Diamagnetism and the Landau bound combined

(a) A particle in the plane has H = Π² + V, where Π = p − A and ħ = 2m = 1. The field curl A is B = 3r + 6, and V = 2r⁶. Enclose its lowest energy E₀ over all angular momenta.
(b) As in (a), with B = 6r + 6.

Bounds are rounded outwards (lower ones down, upper ones up). Gaps and percentages come from the rounded numbers as printed.

(a) As [Π₁, Π₂] = iB, Π² − B is a square. By the diamagnetic inequality also Π² ≥ div W − W² for any radial field W, with div W = W′ + W/r. Mixing them in shares θ and 1 − θ gives H ≥ U = V + θB + (1 − θ)(div W − W²).

θ = 1 has U = 2r⁶ + 3r + 6, and so E₀ ≥ 6.

θ = 0 with W = r³/2 + 3r/2 has
  U = 2r⁶ + (−r⁶/4 − 3r⁴/2 − r²/4 + 3) = 7r⁶/4 − 3r⁴/2 − r²/4 + 3
  U − 21/8 = 7r⁶/4 − 3r⁴/2 − r²/4 + 3/8 = (r² − 2/3)²(7r²/4 + 5/6) + r²/12 + 1/216 ≥ 0
so E₀ ≥ 21/8 > 2.62.

θ = 9/10 with W = 16r/3 + 1/3 has
  U = 2r⁶ + (9/10)(3r + 6) + (1/10)(−256r²/9 − 32r/9 + 95/9 + 1/(3r)) = 2r⁶ − 128r²/45 + 211r/90 + 581/90 + 1/(30r)
  r(U − 104/15) = 2r⁷ − 128r³/45 + 211r²/90 − 43r/90 + 1/30 = (r − 2/3)²[(r − 1/6)²(2r³ + 22r²/15 + 10r/9 + 27/10) + 28r⁴/15 + 179r³/90] + 37r²/648 + 31r/3645 ≥ 0
so E₀ ≥ 104/15 > 6.93.

Upper bound. Take A azimuthal, of size r² + 3r. Radial states see the potential 2r⁶ + r⁴ + 6r³ + 9r². The state ψ = e^(−a²r²/2) has ⟨rⁿ⁺²⟩/⟨rⁿ⟩ = (n + 2)/(2a²) and ⟨r⟩ = √π/(2a), and kinetic energy a². So ⟨H⟩ = a² + 12/a⁶ + 2/a⁴ + 9√π/(2a³) + 9/a², which has a minimum near a = 2.05, and a = 2 gives E₀ ≤ 4 + 3/16 + 1/8 + 9√π/16 + 9/4 = 105/16 + 9√π/16 < 7.56.

So 6.93 ≤ E₀ ≤ 7.56, a gap of 8.5% of ⟨Π²⟩ (7.38). Numerically (uncertified) E₀ ≈ 7.524. On the same scale the lower bounds 6.00, 2.62 and 6.93 miss it by 21%, 66% and 8.0%, and the upper by 0.49%.

(b) θ = 1 has U = 2r⁶ + 6r + 6, and so E₀ ≥ 6.

θ = 0 with W = r³/2 + 3r/2 has
  U = 2r⁶ + (−r⁶/4 − 3r⁴/2 − r²/4 + 3) = 7r⁶/4 − 3r⁴/2 − r²/4 + 3
  U − 21/8 = 7r⁶/4 − 3r⁴/2 − r²/4 + 3/8 = (r² − 2/3)²(7r²/4 + 5/6) + r²/12 + 1/216 ≥ 0
so E₀ ≥ 21/8 = 2.625.

θ = 9/10 with W = 13r/2 + 1 has
  U = 2r⁶ + (9/10)(6r + 6) + (1/10)(−169r²/4 − 13r + 12 + 1/r) = 2r⁶ − 169r²/40 + 41r/10 + 33/5 + 1/(10r)
  r(U − 23/3) = 2r⁷ − 169r³/40 + 41r²/10 − 16r/15 + 1/10 = (r − 3/4)²[(128/45)(r − 1/4)² + 2r⁵ + 3r⁴ + 27r³/8 + 136r²/405] + 631r⁴/3240 + 239r³/3456 ≥ 0
so E₀ ≥ 23/3 > 7.666.

Upper bound. Take A azimuthal, of size 2r² + 3r. Radial states see the potential 2r⁶ + 4r⁴ + 12r³ + 9r². The state ψ = e^(−a²r²/2) has ⟨rⁿ⁺²⟩/⟨rⁿ⟩ = (n + 2)/(2a²) and ⟨r⟩ = √π/(2a), and kinetic energy a². So ⟨H⟩ = a² + 12/a⁶ + 8/a⁴ + 9√π/a³ + 9/a², which has a minimum near a = 2.22, and a = 9/4 gives E₀ ≤ 81/16 + 16384/177147 + 2048/6561 + 64√π/81 + 16/9 < 8.646.

So 7.666 ≤ E₀ ≤ 8.646, a gap of 12% of ⟨Π²⟩ (8.52). Numerically (uncertified) E₀ ≈ 8.6139. On the same scale the lower bounds 6.000, 2.625 and 7.666 miss it by 31%, 70% and 11%, and the upper by 0.38%.